Ground-space overlaps and the gap of a 5-state chain with a matrix-product ground state

On an infinite chain with the states |0⟩, |1⟩, |2⟩, |3⟩, |4⟩, Ω has amplitudes ⋯A(s₁)A(s₂)⋯, where
A(0) = [[0,2,0], [0,0,2], [1,0,0]]
A(1) = [[1,0,0], [0,2,0], [0,0,2]]
A(2) = [[0,1,0], [0,0,1], [−1,0,0]]
A(3) = [[0,0,1], [1,0,0], [0,1,0]]
A(4) = [[2,0,0], [0,−1,0], [0,0,2]]
In H = Σhᵢ, each h projects 2 adjacent sites on the kernel of their density matrix in Ω. Bound the bulk gap Δ.

All bounds are rounded outwards (lower ones down, upper ones up). Percentages come from the printed bounds.

The entries of A(s₁)A(s₂) give the 2-site states that occur in Ω:
(1,1): 2|03⟩ + |11⟩ + 2|14⟩ + |23⟩ + |30⟩ − |32⟩ + 2|41⟩ + 4|44⟩
(1,2): 4|01⟩ − 2|04⟩ + 2|10⟩ + |12⟩ + 2|21⟩ − |24⟩ + |33⟩ + 4|40⟩ + 2|42⟩
(1,3): 4|00⟩ + 2|02⟩ + |13⟩ + 2|20⟩ + |22⟩ + 2|31⟩ + 2|34⟩ + 2|43⟩
(2,1): 2|00⟩ − 2|02⟩ + 2|13⟩ + |20⟩ − |22⟩ + |31⟩ + 2|34⟩ − |43⟩
(2,2): 2|03⟩ + 4|11⟩ − 2|14⟩ + |23⟩ + 2|30⟩ + |32⟩ − 2|41⟩ + |44⟩
(2,3): 4|01⟩ + 4|04⟩ + 4|10⟩ + 2|12⟩ + 2|21⟩ + 2|24⟩ + |33⟩ − 2|40⟩ − |42⟩
(3,1): |01⟩ + 2|04⟩ + 2|10⟩ − 2|12⟩ − |21⟩ − 2|24⟩ + |33⟩ + 2|40⟩ − 2|42⟩
(3,2): 2|00⟩ + |02⟩ + 2|13⟩ − 2|20⟩ − |22⟩ + 2|31⟩ − |34⟩ + 2|43⟩
(3,3): |03⟩ + 4|11⟩ + 4|14⟩ − |23⟩ + 2|30⟩ + |32⟩ + 4|41⟩ + 4|44⟩
They span 9 of 25 dimensions. Products of length 2 span all 3×3 matrices and 3 sites have exactly 9 zero-energy states. So on any longer stretch those differ only by their end indices, and Ω is the infinite chain's only one.

Lower bounds. Let εₘ be the least nonzero level of m consecutive terms with open ends. Terms more than 1 apart commute, so their products are ≥ 0, and ‖h‖ ≤ 1. Squaring the block and adding its translates, as Knabe did, then gives Δ ≥ (mεₘ − 1)/(m − 1), which no length below makes positive. A semidefinite program also finds a γ for which H² − γH splits into positive m-term pieces and positive distant products, so Δ ≥ γ.
m | largest matrix | εₘ ≥ | unknowns in the program | γ | seconds
2 | 42 | 0.0856 | 51 | fails (≈ −0.52) | 0.04
3 | 209 | 0.0832 | 2301 | 0.00541 | 6

The transfer map E(X) = ΣA(s)XA(s)ᵀ is [[5,5,1], [1,5,5], [2,1,8]] on X₁₁,X₂₂,X₃₃ and [[0,5,1], [1,2,1], [1,1,6]] on X₁₂,X₂₃,X₃₁ (likewise transposed). From (x − 11)(x² − 7x + 16)(x³ − 8x² + 5x + 26)² = 0 its top eigenvalue is λ = 11, with left eigenvector L = diag(13, 16, 31) and right R = diag(1, 1, 1). The next in modulus is 6.664, so the correlation length is 2.00.

Inner products of n-site ground states are entries of Eⁿ, here block by block:
E²: [[32,51,38], [20,35,66], [27,23,71]]; [[6,11,11], [3,10,9], [7,13,38]]
E³: [[287,453,591], [267,341,723], [300,321,710]]; [[22,63,83], [19,44,67], [51,99,248]]
They fix δ = ‖G_XY G_YZ − G_XYZ‖, where G projects on the zero-energy states of adjacent stretches X, Y, Z. Following Fannes, Nachtergaele and Werner, cover the chain by blocks XY of m terms, s = |X| = |Z| sites apart. Each is at least εₘ(1 − G), and those projectors add up to an operator with gap at least 1 − 2δ. Averaging over the s placements gives Δ ≥ (s/m)εₘ(1 − 2δ):
2+1+2 sites: δ ≤ 0.681, no bound
2+2+2 sites: δ ≤ 0.431, Δ ≥ (2/3)·0.0832·0.138 ≥ 0.00765
Nachtergaele's martingale method instead sorts an excitation by the leftmost site Z at which it leaves the ground space. If YZ has n sites and m terms, X is infinite and δ√n < 1, then Δ ≥ εₘ(1 − δ√n)²/m:
∞+2+1 sites: δ ≤ 0.407, δ√3 ≤ 0.705, Δ ≥ 0.0856·0.295²/2 ≥ 0.00372
∞+3+1 sites: δ ≤ 0.259, δ√4 ≤ 0.518, Δ ≥ 0.0832·0.482²/3 ≥ 0.00644

One site has density matrix [[147,0,27,0,0], [0,201,0,0,118], [27,0,60,0,0], [0,0,0,60,0], [0,118,0,0,192]]/660. A single mode Σₓe^(ikx)(Oₓ − ⟨O⟩)Ω is orthogonal to Ω, so Δ is at most its energy f/S, where f and S are the Fourier sums over all x of ⟨O₀†HOₓ⟩ and of the connected Cₓ = ⟨O₀†Oₓ⟩. Cₓ and S come from unrounded values. The 9 best distinct bounds from the |s⟩⟨t|, with k the best multiple of π/2 or π/3 for each O:
O | ⟨O⟩ | C₀, C₁, C₂ | f | k | S | Δ ≤
|0⟩⟨1| | 0 | 67/220, 211/3630, 0.0281 | 0.309 − 0.0334 cos k | 0 | 0.551 | 0.501
|0⟩⟨3| | 0 | 1/11, 38/1815, 0.0107 | 0.09291 − 0.009997 cos k | 0 | 0.1858 | 0.447
|0⟩⟨4| | 0 | 16/55, −9/605, 0.0220 | 0.287 − 0.0790 cos k | 0 | 0.355 | 0.586
|1⟩⟨0| | 0 | 49/220, 211/3630, 0.0281 | 0.240 + 0.00251 cos k | 0 | 0.469 | 0.518
|1⟩⟨3| | 0 | 1/11, 91/3630, 0.0127 | 0.0952 + 0.00398 cos k | 0 | 0.197 | 0.504
|4⟩⟨0| | 0 | 49/220, −9/605, 0.0220 | 0.2253 − 0.04389 cos k | 0 | 0.2867 | 0.633
|4⟩⟨1| | 59/330 | 0.273, 0.0523, 0.0173 | 0.2889 + 0.004015 cos k | 0 | 0.4192 | 0.699
|4⟩⟨2| | 0 | 1/11, 1/110, 0.0109 | 0.08492 − 0.01785 cos k | 0 | 0.1491 | 0.450
|4⟩⟨3| | 0 | 1/11, −7/1210, 17/2662 | 0.089141 − 0.021412 cos k | 0 | 0.10753 | 0.630
Optimizing a plane wave of one tensor that replaces the A's on 1, 2, 3 sites (36, 180, 900 parameters, 4 s) gives Δ ≤ 0.0746, 0.0624, 0.0603 at k = 0.

So 0.00765 ≤ Δ ≤ 0.0603, a width of 87% of the upper bound. Overlapping blocks reach 13% of the upper bound, and the martingale method 11%.